Weighted cluster bounds for the extended Hubbard model on a chain with triangles, four-rings and five sites per cell at n = 1/2

Spin-½ electrons move on an infinite one-dimensional lattice with sites A, B, C, D and E in each cell. Each cell's bonds, with the far end's cell offset in brackets, are of four types:
  α: A–B, A–E
  β: A–D, A–D(1)
  γ: B–C, C–E
  δ: D–E, B–D(1)
Coordination numbers are 4 for A and D, 3 for B and E, and 2 for C.

  H = Σ_bonds [−t T_ij + V n_i n_j] + Σ_sites U d_i,

with T_ij = Σ_σ (c†_iσ c_jσ + h.c.), n_i = n_i↑ + n_i↓ and d_i = n_i↑ n_i↓. Here t = 1, V = 1 and U = 10. There are n = 1/2 electrons per site, or 5/2 per cell, and e is the ground-state energy per site. How well do clusters of 2 to 7 sites bound e from below?

Bounds are rounded outwards (lower ones down, upper ones up), and levels are rounded down unless marked “about”. Unless stated otherwise, gaps and percentages come from the printed numbers.

Single bonds. Sharing each site's terms equally among its bonds writes H as a sum of two-site operators h.
  α, 2 per cell (1 = A, 2 = B): h = −T_12 + n_1 n_2 + 2.5 d_1 + (10/3) d_2. With N = 0 to 4 electrons the lowest levels are 0, −1, −0.2750, 23/6 and 59/6.
  β, 2 per cell (1 = A, 2 = D): h = −T_12 + n_1 n_2 + 2.5(d_1 + d_2). The levels are 0, −1, 1.75 − 0.25√73 ≥ −0.3861, 3.5 and 9.
  γ, 2 per cell (1 = B, 2 = C): h = −T_12 + n_1 n_2 + (10/3) d_1 + 5 d_2. The levels are 0, −1, 0, 37/6 − (1/6)√61 ≥ 4.8649 and 37/3.
  δ, 2 per cell (1 = D, 2 = E): the same h as α.
The minima add, so e ≥ [2 × (−1) + 2 × (−1) + 2 × (−1) + 2 × (−1)]/5 = −1.6000.

Upper bounds come from trial states. Uncorrelated sites, filled at random so as to minimize just the on-site terms, have energy 0.4. A Hartree–Fock state in a doubled cell (local spins up to 0.36, a net spin of 0.08 per site, densities that differ by up to 0.21 on equivalent sites) gives e ≤ −0.5242. Matrix-product states of bond dimension 16, 40 and 100 give e ≤ −0.6732, −0.6769 and −0.6775. A gap is the distance from a lower bound to −0.6775, relative to the energy 0.4 + 0.6775 = 1.0775 gained over the uncorrelated sites.

Anderson's clusters. Averaging a ground state over the lattice's symmetries keeps its energy and gives equivalent terms equal means. The equivalent sites are B ~ E. So if a cluster operator h has the same total coefficient, for each type of term, as one cell of H − μ Σ n_i, then 5e − 2.5μ = ⟨h⟩, which is at least the lowest level λ of h over all sectors of particle number and Sᶻ. Each bound has its own best μ, and a cluster's means refer to a mixture of the lowest states of h with the right density. Several clusters (I, II, …) may share h, and then their λ add. In equal sharing, each of them counts once for every symmetric copy that it has per cell. The table gives the lower bound on e when each total is shared equally, and when the shares are optimized. Sites are named by position, so B1 is site B of cell 1.
row | sites | shape | bonds | largest sector | equal weights | optimized | gap | seconds
(a) | A0 B0 D1; A0 B0 C0 | triangle; path | 1α 1β 1δ; 1α 1γ | 9 | −1.1667 | −1.0959 | 39% | <0.1
(b) | A0 B0 D1; B0 C0 E0 | triangle; path | 1α 1β 1δ; 2γ | 9 | −1.1201 | −1.0856 | 38% | <0.1
(c) | A0 B0 C0 D1 | triangle, one dangling site | 1α 1β 1γ 1δ | 36 | −1.0783 | −1.0783 | 37% | <0.1
(d) | A0 B0 C0 D0 E0 | triangle, 4-ring | 2α 1β 2γ 1δ | 100 | −0.9172 | −0.8600 | 17% | 0.1
(e) | A0 B0 C0 D0 E0 D1 | two triangles, 4-ring | 2α 2β 2γ 2δ | 400 | −0.7762 | −0.7762 | 9.2% | 0.1
(f) | A0 B0 C0 D0 E0 D1 E1 | two triangles, 4-ring, one dangling site | 2α 2β 2γ 3δ | 1225 | −0.7959 | −0.7346 | 5.3% | 1
With equal weights (f) loses to some smaller cluster.

Number the sites as listed, from 1. Row (a) has bonds α 12, β 13, δ 23 in I and α 12, γ 23 in II. Its optimized weights, at μ = −0.01, round to
  h on I = 0.82 T_12 − 2 T_13 − 2 T_23 + 4.59 d_1 + 5.26 d_2 + 10 d_3 + 3.38 n_1 n_2 + 2 n_1 n_3 + 2 n_2 n_3 − 1.89 n_1 − 1.96 n_2 + 0.01 n_3.
  h on II = −2.82 T_12 − 2 T_23 + 5.41 d_1 + 14.74 d_2 + 10 d_3 − 1.38 n_1 n_2 + 2 n_2 n_3 + 1.9 n_1 + 1.98 n_2 + 0.01 n_3.
With 0, 1, 2, … electrons the lowest levels are about 0.00, −3.431, −3.434, 0.0008, 7.41, 22.08, 41.69 on I; 0.00, −2.020, −2.026, 1.08, 8.22, 21.15, 40.41 on II. The proved minima give e ≥ [−3.4342 − 2.0262 − 0.01 × 2.5]/5 ≥ −1.0971. A separate certificate, not shown, has less rounded coefficients, and its own minima over all particle numbers give −1.0959.

Row (b) has bonds α 12, β 13, δ 23 in I and γ 12 23 in II. Its optimized weights, at μ = −0.03, round to
  h on I = −2 T_12 − 2 T_13 − 2 T_23 + 10 d_1 + 15.11 d_2 + 10 d_3 + 2 n_1 n_2 + 2 n_1 n_3 + 2 n_2 n_3 + 0.03 n_1 + 0.18 n_2 + 0.03 n_3.
  h on II = −2(T_12 + T_23)/2 + 4.89(d_1 + d_3)/2 + 10 d_2 + 2(n_1 n_2 + n_2 n_3)/2 − 0.12(n_1 + n_3)/2 + 0.03 n_2.
The levels are about 0.00, −3.921, −3.922, 3.93, 17.30, 35.33, 59.59 on I; 0.00, −1.430, −1.433, 0.06, 2.80, 8.48, 22.71 on II. The proved minima give e ≥ [−3.9223 − 1.4332 − 0.03 × 2.5]/5 = −1.0861. A separate certificate with less rounded coefficients gives −1.0856.

Row (d) has bonds α 12 15, β 14, γ 23 35, δ 45. Its optimized weights, at μ = 1.36, round to
  h = −1.66 T_12 − 0.34 T_15 − 2 T_14 − 0.65 T_23 − 1.35 T_35 − 2 T_45 + 10 d_1 + 5.07 d_2 + 14.93 d_5 + 10 d_3 + 10 d_4 − 1.12 n_1 n_2 + 3.12 n_1 n_5 + 2 n_1 n_4 + 1.21 n_2 n_3 + 0.79 n_3 n_5 + 2 n_4 n_5 − 1.36 n_1 − 0.3 n_2 − 2.42 n_5 − 1.36 n_3 − 1.36 n_4.
The levels are about 0.00, −5.08, −7.698, −7.704, −6.98, −3.10, 2.68, 14.05, 26.61, 43.44, 68.40. The proved minimum gives e ≥ [−7.7042 + 1.36 × 2.5]/5 ≥ −0.8609. A separate certificate with less rounded coefficients gives −0.8600.

Row (f) has bonds α 12 15, β 14 16, γ 23 35, δ 26 45 67. In its certificate, at μ = 1.24, h is the sum over rows of the coefficient times the average of the operators.
operators | equal share | mean at equal shares (uncertified) | optimized coefficient, rounded
T_ij on α bonds, total −2:
  T_12 | 1/2 | 0.67 | −0.92
  T_15 | 1/2 | 0.74 | −1.08
T_ij on β bonds, total −2:
  T_14 | 1/2 | 0.74 | −0.91
  T_16 | 1/2 | 0.56 | −1.09
T_ij on γ bonds, total −2:
  T_23 | 1/2 | 0.76 | −1.08
  T_35 | 1/2 | 0.66 | −0.92
T_ij on δ bonds, total −2:
  T_26 | 1/3 | 0.46 | −0.79
  T_45 | 1/3 | 0.63 | −0.53
  T_67 | 1/3 | 0.75 | −0.68
d_i on B and E, total 20:
  d_2 | 1/3 | 0.01 | 10.35
  d_5 | 1/3 | 0.01 | 8.82
  d_7 | 1/3 | 0.0008 | 0.83
d_i on D, total 10:
  d_4 | 1/2 | 0.01 | 3.32
  d_6 | 1/2 | 0.01 | 6.68
n_i n_j on α bonds, total 2:
  n_1 n_2 | 1/2 | 0.12 | 1.37
  n_1 n_5 | 1/2 | 0.12 | 0.63
n_i n_j on β bonds, total 2:
  n_1 n_4 | 1/2 | 0.14 | 0.65
  n_1 n_6 | 1/2 | 0.11 | 1.35
n_i n_j on γ bonds, total 2:
  n_2 n_3 | 1/2 | 0.12 | 0.98
  n_3 n_5 | 1/2 | 0.13 | 1.02
n_i n_j on δ bonds, total 2:
  n_2 n_6 | 1/3 | 0.09 | 1.71
  n_4 n_5 | 1/3 | 0.11 | 0.81
  n_6 n_7 | 1/3 | 0.13 | −0.52
n_i on B and E, total −2.48:
  n_2 | 1/3 | 0.38 | −1.86
  n_5 | 1/3 | 0.39 | −1.11
  n_7 | 1/3 | 0.78 | 0.49
n_i on D, total −1.24:
  n_4 | 1/2 | 0.44 | −0.5
  n_6 | 1/2 | 0.34 | −0.74
The terms that leave no choice add 10 d_1 + 10 d_3 − 1.24 n_1 − 1.24 n_3.
The levels are about 0.00, −3.91, −6.47, −6.774, −6.771, −6.49, −5.34, −3.68, −0.24, 4.82, 13.03, 23.63, 36.14, 51.68, 69.60. The proved minimum gives e ≥ [−6.7744 + 1.24 × 2.5]/5 ≥ −0.7349. A separate certificate with less rounded coefficients gives −0.7346. Equal weights let ⟨n_7⟩ exceed ⟨n_2⟩ by 0.40, and the optimum brings both to about 0.48.

Reweighting (f) gains 0.0613, or 52% of its gap at equal weights. By the unrounded bounds of separate runs, reweighting only n_i gives 52% of that gain, only T_ij gives 20%, only d_i gives 7% and only n_i n_j gives 3%. Reweighting all but n_i gives 65%, all but T_ij gives 98%, all but d_i gives 81% and all but n_i n_j gives 90%.

The gap 0.0571 of (f) splits among the terms of H by the difference of their uncertified means:
term | coefficient per site | mean in the bound | in the best trial state | part of the gap
T_ij on α bonds | −0.4 | 0.6554 | 0.6895 | −0.014
T_ij on β bonds | −0.4 | 0.6624 | 0.5358 | 0.051
T_ij on γ bonds | −0.4 | 0.6784 | 0.7193 | −0.016
T_ij on δ bonds | −0.4 | 0.7460 | 0.6708 | 0.030
d_i on A | 2 | 0.0128 | 0.0099 | −0.006
d_i on B and E | 4 | 0.0092 | 0.0105 | 0.005
d_i on C | 2 | 0.0046 | 0.0054 | 0.002
d_i on D | 2 | 0.0132 | 0.0117 | −0.003
n_i n_j on α bonds | 0.4 | 0.1652 | 0.1521 | −0.005
n_i n_j on β bonds | 0.4 | 0.1711 | 0.1741 | 0.001
n_i n_j on γ bonds | 0.4 | 0.1736 | 0.1806 | 0.003
n_i n_j on δ bonds | 0.4 | 0.1514 | 0.1751 | 0.009

Result: −0.7346 ≤ e ≤ −0.6775, a gap of 5.3%. The lower bound comes from the separate certificate for row (f). The best mean-field energy found, −0.5242, is too high by 0.1533 to 0.2104.